The first gap of a non-separable two-dimensional optical lattice, without searching the zone

An atom in the infinite continuum has H = −(∂x² + 0.75∂y²) + V, of period 2π in each coordinate, with

V = −0.4 C₁ − 0.5 C₂ + 0.2 C₃ + 0.1 C₄
C₁ = cos x
C₂ = cos y
C₃ = cos x cos y
C₄ = cos 2y

All quantities are dimensionless, and Eₙ(k) is the nth Bloch level. Bound Δ = min E₂(k) − max E₁(k).

Bounds are rounded outwards (lower ones down, upper ones up). Percentages and bounds on Δ come from the printed numbers.

First compare with separable potentials. For factors in [−1, 1], a product falls short of 1 by at most the sum of their shortfalls, and is at most the mean of their squares. Both bounds are exact at the origin:

−1 + cos x + cos y ≤ C₃ ≤ 1/2 + (1/4) cos 2x + (1/4) cos 2y
V ≥ V₋ = −0.2 − 0.2 cos x − 0.3 cos y + 0.1 cos 2y
V ≤ V₊ = 0.1 − 0.4 cos x + 0.05 cos 2x − 0.5 cos y + 0.15 cos 2y

Their bands are sums of one-dimensional bands, whose edges are periodic or antiperiodic levels. Leaving out the constants:

axis | V₋: band 1 starts above | V₋: band 2 starts above | V₊: band 1 ends below
x | −0.020 | 0.344 | 0.037
y | −0.054 | 0.308 | −0.080

So E₁ ≤ 0.1 + 0.037 − 0.08 = 0.057 and, exciting along y, E₂ ≥ −0.2 − 0.02 + 0.308 = 0.088. That proves Δ ≥ 0.031.

Next put walls at x, y = ±π. Every Bloch state is allowed by free (Neumann) walls, and every state within hard (Dirichlet) walls obeys any Bloch condition. So at all k, E₂ is at least the second free level N₂, and E₁ at most the first hard level D₁. The box's states separate by parity. Term by term V ≥ −(0.4×1 + 0.5×1 + 0.2×1 + 0.1×1) = −1.2, and subdividing the cell proves V ≥ v = −0.613.

The factor cosⁿ(x/2) vanishes on the walls, and has ⟨−∂x²⟩ = n²/(8n − 4) and ⟨cos hx⟩ = n!²/[(n − h)!(n + h)!]. The product with n = 1 and 1 has kinetic energy 1/4 + 3/16, and ⟨C₁⟩ = 1/2, ⟨C₂⟩ = 1/2, ⟨C₃⟩ = 1/4 and ⟨C₄⟩ = 0. So D₁ ≤ 0.038, which with the bound from V₋ gives Δ ≥ 0.05.

N₂ is the least of the second all-even free level and the other parities' lowest ones. To see how one is bounded, take the lowest that is odd only in x.

function | kinetic energy t | mean square
f₁ = sin(x/2) | 0.25 | 1/2
f₂ = sin(x/2) cos y | 1 | 1/4
f₃ = sin(3x/2) | 2.25 | 1/2
f₄ = sin(3x/2) cos y | 3 | 1/4
f₅ = sin(x/2) cos 2y | 3.25 | 1/4
f₆ = sin(3x/2) cos 2y | 5.25 | 1/4
f₇ = sin(x/2) cos 3y | 7 | 1/4

C₁f₁ = −(1/2) f₁ + (1/2) f₃
C₂f₁ = f₂
C₃f₁ = −(1/2) f₂ + (1/2) f₄
C₄f₁ = f₅
Vf₁ = 0.2 f₁ − 0.6 f₂ − 0.2 f₃ + 0.1 f₄ + 0.1 f₅
C₁f₂ = −(1/2) f₂ + (1/2) f₄
C₂f₂ = (1/2) f₁ + (1/2) f₅
C₃f₂ = −(1/4) f₁ + (1/4) f₃ − (1/4) f₅ + (1/4) f₆
C₄f₂ = (1/2) f₂ + (1/2) f₇
Vf₂ = −0.3 f₁ + 0.25 f₂ + 0.05 f₃ − 0.2 f₄ − 0.3 f₅ + 0.05 f₆ + 0.05 f₇

Orthogonal to f₁ and f₂, H ≥ t + v ≥ 2.25 − 0.613 = 1.637. So E = 0.24 is a lower bound if the Schur complement of H − E on f₁ and f₂ is nonnegative. Each other function lowers that by at most the product of its couplings over t + v − E, which leaves 1/2 × [[a, b], [b, c]], with
a = 0.21 − 0.04/1.397 − 0.005/2.147 − 0.005/2.397 ≥ 0.176
c = 0.505 − 0.0025/1.397 − 0.02/2.147 − 0.045/2.397 − 0.00125/4.397 − 0.00125/6.147 ≥ 0.474
|b| = |−0.3 + 0.01/1.397 + 0.01/2.147 + 0.015/2.397| ≤ 0.282
As a > 0 and ac ≥ b², this level is at least 0.24. That is above the 0.088 from V₋.

In large bases of sines and cosines, Ritz's method and a Schur complement, with V ≥ −0.613 on the omitted functions, give:

walls | first function | its energy | lowest level | second level
free | 1 | 0 | [−0.183, −0.182] | [0.764, 0.765]
free | sin(y/2) | 0.4375 | [0.271, 0.272] | –
free | sin(x/2) | 0.45 | [0.25310, 0.25311] | –
free | sin(x/2) sin(y/2) | 0.9375 | [0.814, 0.815] | –
hard | cos(x/2) cos(y/2) | 0.0375 | [0.01430, 0.01431] | –

So N₂ ≥ 0.25310, from the sin(x/2) level, D₁ ≤ 0.01431, and Δ ≥ 0.23879. Conversely, E₂ ≤ 0.25311 at k = (1/2, 0) and E₁ ≥ 0.01430 at (1/2, 1/2), so Δ ≤ 0.23881. Reflected in the walls, a box's states are Bloch states, and here the walls lose nothing within the precision. Smaller bases, with at least one function for each level, fall short of that upper bound on Δ as follows.

kinetic energy up to | free functions | N₂ ≥ | D₁ ≤ | Δ ≥ | relative shortfall | time
1 | 7 | 0.08 | 0.04 | 0.04 | 83% | 7 ms
2.5 | 13 | 0.2524 | 0.0147 | 0.2377 | 0.46% | 18 ms
5 | 24 | 0.25308 | 0.01435 | 0.23873 | 0.033% | 7 ms
10 | 44 | 0.25310 | 0.01431 | 0.23879 | 0.0084% | 9 ms

Moving one pair of walls to 0 and 2π gives N₂ ≥ −0.053 and D₁ ≤ 0.293 for x; N₂ ≥ −0.125 and D₁ ≤ 0.367 for y. Each of these fails to separate the bands.